H in a magnetic field of 2 and in a cavity of radius 1.5, odd in z: finding a lower bound with a short, complete proof

An electron moves at distance r from a charge 1 fixed at the origin, and at distance ρ from the z axis. A magnetic field of strength 2 is parallel to z. In the symmetric gauge, and with spin left out, it adds 2²/8 times the squared distance from the axis. A hard wall confines it to r ≤ 1.5. E is the lowest level with angular momentum 0 about the z axis that is odd in z. In atomic units
  H = −∇²/2 + V, with V = ρ²/2 − 1/r.
A large variational calculation gives a computed E, which guides the searches but is not used in the proofs. The task is to prove a lower bound without a basis set, and to find an upper bound.

The configurations are 0 ≤ ρ ≤ r ≤ 1.5. The lowest state is unique and has no nodes beyond those that its symmetry forces, so it is χ times a function of r and ρ, where χ = z. As ∇²χ = 0, ∇²(χf) = χΔf, where Δf = ∇²f + 2∇χ·∇f/χ. Then
  |∇r|² = 1, |∇ρ|² = 1, ∇r·∇ρ = ρ/r, Δr = 4/r, Δρ = 1/ρ.

The local energy of φ = χ exp(−S) is
  W = Hφ/φ = V + ΔS/2 − |∇S|²/2.
For any state ψ of this form, integration by parts gives ⟨ψ|H − W|ψ⟩ = ∫|∇ψ − ψ∇φ/φ|²/2 ≥ 0, so E ≥ inf W (Barta's inequality). Here S must be finite inside the region. It may have cusps, but no kink across a surface, which would add a delta function to W. To be checked by hand, the proof must be short, so allow at most 25 terms in the numerator of W minus a constant, as one fraction in r and ρ. Limits are for ε → 0⁺. Proved bounds are rounded outwards.

A beam search adds simple terms to S one at a time, within that limit, with constants sized from the variational calculation. At each step it keeps up to three forms of S, judged by their gap to the computed E and the length of the numerator, and in all it tries about 70. The steps below retrace the start of the winning form, and show in hindsight that all but the last fall short of the final bound. Each new term is compared with others that are picked afterwards, from those that do clearly worse, or from the best few of those that are too long for the search.

Start with S = αr + β ln(2.25 − r²), for which
  W = (2α − 1)/r + ρ²/2 − 5β/(2.25 − r²) − 2βr²/(2.25 − r²)² − (α − 2βr/(2.25 − r²))²/2.
A search over simple configurations finds a few that bound inf W from above.
  At r = 1.5 − ε, ρ = 0 (at the wall, along the axis), ε²W tends to C₁ = −β²/2 − β/2, which must not be negative.
  At r = 0.5, ρ = 0 (along the axis), W is W₁ = −α²/2 + αβ/2 − β²/8 + 4α − 21β/8 − 2.
  At r = 1, ρ = 0 (along the axis), W is W₂ = −α²/2 + 8αβ/5 − 32β²/25 + 2α − 132β/25 − 1.
So inf W ≤ W₁/8 + 7W₂/8 + 3C₁ = −α²/2 + 117αβ/80 − 4217β²/1600 + 9α/4 − 10317β/1600 − 9/8, which is concave. Whatever the coefficients, that is at most 3.

Some candidates for a term γf, with all the coefficients optimized (computed):
  f | terms in the numerator | best γ | inf W
  rρ² | 17 | 0.11 | 3.01
  r² | 11 | 0.31 | 3.13
  ln(2 + r) | 15 | −3.5 | 3.03
  ρ²/(1 + ρ) | 39 | 0.16 | 2.98
Another candidate within the limit, r³, does better at this step. But the winning form has f = r², for which Δf = 10, so that S = αr + β ln(2.25 − r²) + γr² and
  W = (2α − 1)/r + 5γ + ρ²/2 − 5β/(2.25 − r²) − 2βr²/(2.25 − r²)² − (α + 2γr − 2βr/(2.25 − r²))²/2.
A search over simple configurations finds a few that bound inf W from above.
  At r = 1.5 − ε, ρ = 1 (at the wall, at 42° to the axis), ε²W tends to C₁ = −β²/2 − β/2, which must not be negative.
  At r = ε, ρ = 0 (at the origin, along the axis), εW tends to C₂ = 2α − 1, which must not be negative.
  At r = 1, ρ = 0 (along the axis), W is W₁ = −α²/2 + 8αβ/5 − 2αγ − 32β²/25 + 16βγ/5 − 2γ² + 2α − 132β/25 + 5γ − 1.
So inf W ≤ W₁ + 2C₁ + C₂/4 = −α²/2 + 8αβ/5 − 2αγ − 57β²/25 + 16βγ/5 − 2γ² + 5α/2 − 157β/25 + 5γ − 5/4 = 15873/5000 − (10α − 16β + 20γ − 25)²/200 − (50β + 57)²/2500. Whatever the coefficients, that is at most 3.18.

Some candidates for a term δf, with all the coefficients optimized (computed):
  f | terms in the numerator | best δ | inf W
  rρ² | 19 | 0.053 | 3.216
  ρ⁶ | 23 | no gain (meaning under about 1% of what is left to gain)
  ρ² | 14 | 0.092 | 3.308
  ρ⁴/r² | 25 | no gain
  ln(1 + r²) | 17 | −0.27 | 3.211
  ln(1 + r² − ρ²) | 33 | −0.10 | 3.279
  ρ²/r | 19 | 0.072 | 3.246
The winning form has f = ρ², for which Δf = 4, so that S = αr + β ln(2.25 − r²) + γr² + δρ².
The winning form has one more term, r³, which raises inf W to about 3.331 (computed). But no short proof is found beyond this step, so stop here.
This step's optimum has α ≈ 0.500, β ≈ −1.00, γ ≈ 0.291 and δ ≈ 0.0921. To leave room to round the coefficients, aim for E ≥ 3.3. No short proof of that is found, nor of E ≥ 3.28, so settle for E ≥ 3.24.

Round the coefficients to fractions one at a time, optimizing the rest again. Repeat with larger denominators, and keep the shortest proof found. With S = r/2 − ln(2.25 − r²) + 3r²/10 + ρ²/12,
  ∂S/∂r = 1/2 + 3r/5 + 2r/(2.25 − r²) = (45 + 134r − 20r² − 24r³)/(10(9 − 4r²))
  ∂S/∂ρ = ρ/6
  ΔS = 2/r + 10/3 + 10/(2.25 − r²) + 4r²/(2.25 − r²)²
Multiply W − 3.24 by D = 1800r(9 − 4r²)², which is positive, one part at a time:
  D(V − 3.24) = −145800 − 472392r + 129600r² + 419904r³ + 72900rρ² − 28800r⁴ − 93312r⁵ − 64800r³ρ² + 14400r⁵ρ²
  DΔS/2 = 145800 + 567000r − 129600r² − 302400r³ + 28800r⁴ + 48000r⁵
  D|∇S|²/2 = 9r(45 + 134r − 20r² − 24r³)² + 30ρ²(45 + 134r − 20r² − 24r³)(9 − 4r²) + 25rρ²(9 − 4r²)²
    = 18225r + 108540r² + 12150ρ² + 145404r³ + 38205rρ² − 67680r⁴ − 10800r²ρ² − 54288r⁵ − 24360r³ρ² + 8640r⁶ + 2400r⁴ρ² + 5184r⁷ + 3280r⁵ρ²
  N = D(W − 3.24) = 76383r − 108540r² − 12150ρ² − 27900r³ + 34695rρ² + 67680r⁴ + 10800r²ρ² + 8976r⁵ − 40440r³ρ² − 8640r⁶ − 2400r⁴ρ² − 5184r⁷ + 11120r⁵ρ²
Put r = 3v/2 and ρ = 3vw/2, with 0 ≤ v ≤ 1 and 0 ≤ w ≤ 1. Then
  8N = 243vN₁
  N₁ = 3772 − 8040v − 3100v² + 11280v³ − 900vw² + 2244v⁴ + 3855v²w² − 3240v⁵ + 1800v³w² − 2916v⁶ − 10110v⁴w² − 900v⁵w² + 6255v⁶w²
    = 4(1 − w²)N₂ + w²N₃
  N₂ = 943 − 2010v − 775v² + 2820v³ + 561v⁴ − 810v⁵ − 729v⁶ = 146(1 − v²)(2 − 3v)² + 250(1 − 2v²)²(1 − v) + 101(1 − 2v²)²(1 − v²) + 2(1 − v)(4 + 129v⁵) + v³(1 − v²)(68 + 67v)
  N₃ = 3772 − 8940v + 755v² + 13080v³ − 7866v⁴ − 4140v⁵ + 3339v⁶ = 1770v⁴(1 − v)² + 34(1 − v²) + 84(1 − v³) + 3(1 − v)⁴(1218 + 1892v + 523v²)
In the final forms, every term is a product of squares and of factors that are nonnegative in the allowed ranges, so W ≥ 3.24 everywhere, and E ≥ 3.24.

For an upper bound, try ψ = χP, with P equal to (2.25 − r²) times a polynomial. With the parameters optimized (computed), a constant polynomial gives 4.111.
For one more term in it, eight candidates are tried. The best, and a few of those that do clearly worse, would give:
  r²: 3.446
  r: 3.397
  ρ²: 3.830
Keep r.

Take S = 0 and P = (13 − 7r)(2.25 − r²). By the variational principle E ≤ ⟨WP² + |∇P|²/2⟩/⟨P²⟩, where ⟨X⟩ is the mean of X with weight |χ|². Here
  W = V + ΔS/2 − |∇S|²/2 = ρ²/2 − 1/r
  P² = 13689/16 − 7371r/8 − 8199r²/16 + 819r³ − 103r⁴/2 − 182r⁵ + 49r⁶
  |∇P|²/2 = 3969/32 + 819r/2 + 29r²/4 − 546r³ + 441r⁴/2
Averaged over directions with weight |χ|², ρ² → 2r²/5. The radial integral has the weight r⁴, with r from 0 to 1.5. Every integrand is then a polynomial.
With the exact means, ⟨P²⟩ ≈ 25.687 and ⟨WP² + |∇P|²/2⟩ ≈ 87.274, which proves E ≤ 3.398.

Together, 3.24 ≤ E ≤ 3.398, a window of 0.158.